Exactly solvable pieces for the spin-1/2 Heisenberg model on a bond-depleted dice lattice, J = (2/3, 1/2, 1)

Spins 1/2 sit on an infinite dice lattice with 1/4 of its bonds removed. Its 2D cell has twelve sites (A, B1 to B3, C1, C2, D1 to D6), and C2(0,1) is C2 shifted by (0,1) cells. Each cell's 18 bonds form three symmetry classes:
class 1, J₁ = 2/3: B1–C1, B1–C2(0,1), B2–C1, B2–C2, B3–C1(1,−1), B3–C2 (making a connected net)
class 2, J₂ = 1/2: A–D1, A–D2, A–D3, A–D4, A–D5, A–D6 (making six-arm stars)
class 3, J₃ = 1: B1–D1, B1–D2, B2–D3(−1,0), B2–D5(−1,0), B3–D4, B3–D6 (making three-site paths)
H = Σ J Sᵢ·Sⱼ counts each bond once, with ħ = 1. Bound the ground-state energy per site, e.

Decimal bounds are rounded outwards (lower ones down, upper ones up). Gaps and percentages come from the printed numbers.

Let cₖ be the mean of ⟨S·S⟩ over class k. The classes have 1/2, 1/2 and 1/2 bonds per site, so e = (1/3)c₁ + (1/4)c₂ + (1/2)c₃. An operator inequality on a small piece, averaged over its symmetry copies, constrains c₁, c₂ and c₃ in any state. Minimizing e under such constraints gives a lower bound. A piece's sites are numbered as listed, and a sum of spins shares its letter with its quantum number.

Single bonds allow −3/4 ≤ c₁, c₂, c₃ ≤ 1/4, so e ≥ −13/16, with the optimum c = (−3/4, −3/4, −3/4).

Stars.
(a) On the two-arm star {B1, D1, D2}, K = S₂+S₃ and T = S₁+K give S₁·K = (1/2)T(T+1) − (1/2)K(K+1) − 3/8, with minimum −1 at (K, T) = (1, 1/2) (next 0 at (0, 1/2), then 1/2 at (1, 3/2)). Its two bonds of class 3 give 2c₃ ≥ −1, which the last optimum's −3/2 violates.
(b) On the four-arm star {B1, C1, D1, D2, C2(0,1)}, K = S₂+S₃+S₄+S₅ and T = S₁+K give S₁·K = (1/2)T(T+1) − (1/2)K(K+1) − 3/8, with minimum −3/2 at (K, T) = (2, 3/2) (next −1 at (1, 1/2), then 0 at (0, 1/2)). Its bonds 1–2, 1–5 (class 1) and 1–3, 1–4 (class 3) give 2c₁ + 2c₃ ≥ −3/2, which the last optimum's −3 violates.
(c) On the six-arm star {A, D1, D2, D3, D4, D5, D6}, K = S₂+…+S₇ and T = S₁+K give S₁·K = (1/2)T(T+1) − (1/2)K(K+1) − 3/8, with minimum −2 at (K, T) = (3, 5/2) (next −3/2 at (2, 3/2), then −1 at (1, 1/2)). Its six bonds of class 2 give 6c₂ ≥ −2, which the last optimum's −9/2 violates.
By (a), (b) and (c), e = (1/12)(2c₃) + (1/6)(2c₁ + 2c₃) + (1/24)(6c₂) ≥ −1/12 − 1/4 − 1/12 = −5/12, now at c = (−1/4, −1/3, −1/2).

Complete multipartite pieces.
(d) On the square {A, B1, D1, D2} (opposite corners first), K = S₁+S₂, L = S₃+S₄ and T = K+L give K·L = (1/2)T(T+1) − (1/2)L(L+1) − (1/2)K(K+1), with minimum −2 at (K, L, T) = (1, 1, 0) (next −1 at (1, 1, 1)). Its bonds 1–3, 1–4 (class 2) and 2–3, 2–4 (class 3) give 2c₂ + 2c₃ ≥ −2, which the last optimum's −5/3 satisfies.
They gain nothing, as c = (−1/4, −1/3, −1/2) still satisfies the one inequality kept for these pieces.

Trial states give upper bounds.
Put C1, C2, D1, D2, D3, D4, D5 and D6 down and A, B1, B2 and B3 up in every cell. Then 6 of 6, 6 of 6 and 6 of 6 bonds are antiparallel, so c = (−1/4, −1/4, −1/4) and e ≤ −13/48 < −0.2708.
On each antiparallel bond, with i up and j down, now apply exp(−2iθ SˣᵢSʸⱼ), and write s = sin θ, u = cos θ. These gates commute, and a partner of spin S shortens a site's mean spin by u^(2S). Summing 2S over a site's partners gives m = 6 (A), 4 (B1, B2, B3), 3 (C1, C2) and 2 (D1, D2, D3, D4, D5, D6). With g = uᵐ⁻¹, a gated bond's ⟨S·S⟩ is multiplied by gᵢgⱼ + s(gᵢ + gⱼ):
  c₁ = −(1/4)u⁵ − (1/4)su² − (1/4)su³
  c₂ = −(1/4)u⁶ − (1/4)su − (1/4)su⁵
  c₃ = −(1/4)u⁴ − (1/4)su − (1/4)su³
At s = 0.32, c ≈ (−0.3307, −0.3177, −0.3452) and e ≤ −0.3622.
Or isolate the two-arm star {A, D3, D5}, the two-arm stars {B1, D1, D2} and {B3, D4, D6} and the two-arm star {B2, C1, C2}, repeated in every cell. Rotation-averaged ground states make all other bonds vanish. On {A, D3, D5}, K = S₂+S₃ and T = S₁+K give (1/2)S₁·K = (1/4)T(T+1) − (1/4)K(K+1) − 3/16, with minimum −1/2 at (K, T) = (1, 1/2). On {B1, D1, D2}, the levels are those of (a). On {B2, C1, C2}, K = S₂+S₃ and T = S₁+K give (2/3)S₁·K = (1/3)T(T+1) − (1/3)K(K+1) − 1/4, with minimum −2/3 at (K, T) = (1, 1/2). So e ≤ (−1/2 − 2 × 1 − 2/3)/12 = −19/72 < −0.2638.

Each row keeps the pieces above it, except in the last column. Gaps run from the exact fractions above to the −0.3622 of the gated state, relative to its magnitude.
pieces added | inequalities kept for these pieces (the strongest for each left side) | e ≥ | gap | e ≥ from these and single bonds
single bonds | 6 | −0.8125 | 124% | −0.8125
stars | 7 | −0.4167 | 15% | −0.4167
complete multipartite pieces | 1 | −0.4167 | 15% | −0.6875
The last column also rests on:
  for complete multipartite pieces, e = (1/3)c₁ + (1/4)c₃ + (1/8)(2c₂ + 2c₃) ≥ −1/4 − 3/16 − 1/4 = −11/16
Of the inequalities kept in all rows together, four aren't printed above, as no bound in the table needs them.

So −0.4167 ≤ e ≤ −0.3622. The gated state leaves slack 0.3096 in (a), 0.1482 in (b) and 0.0938 in (c). Multiplied by 1/12, 1/6 and 1/24, that is 47%, 45% and 7% of the gap of 0.0545 (99% in all, owing to rounding). With e ≤ −0.3622, the inequalities above force −0.577 ≤ c₁ ≤ −0.086; −0.334 ≤ c₂ ≤ −0.115; −0.500 ≤ c₃ ≤ −0.173.

Varying J₁ alone also uses:
  3c₁ ≥ −5/4, from equal weights on the three-arm star {C1, B1, B2, B3(−1,1)}
The bound is then a broken line:
J₁ | optimal c | e ≥
0 to 1 | (−1/4, −1/3, −1/2) | −1/3 − (1/8)J₁
1 to 2 | (−5/12, −1/3, −1/3) | −1/4 − (5/24)J₁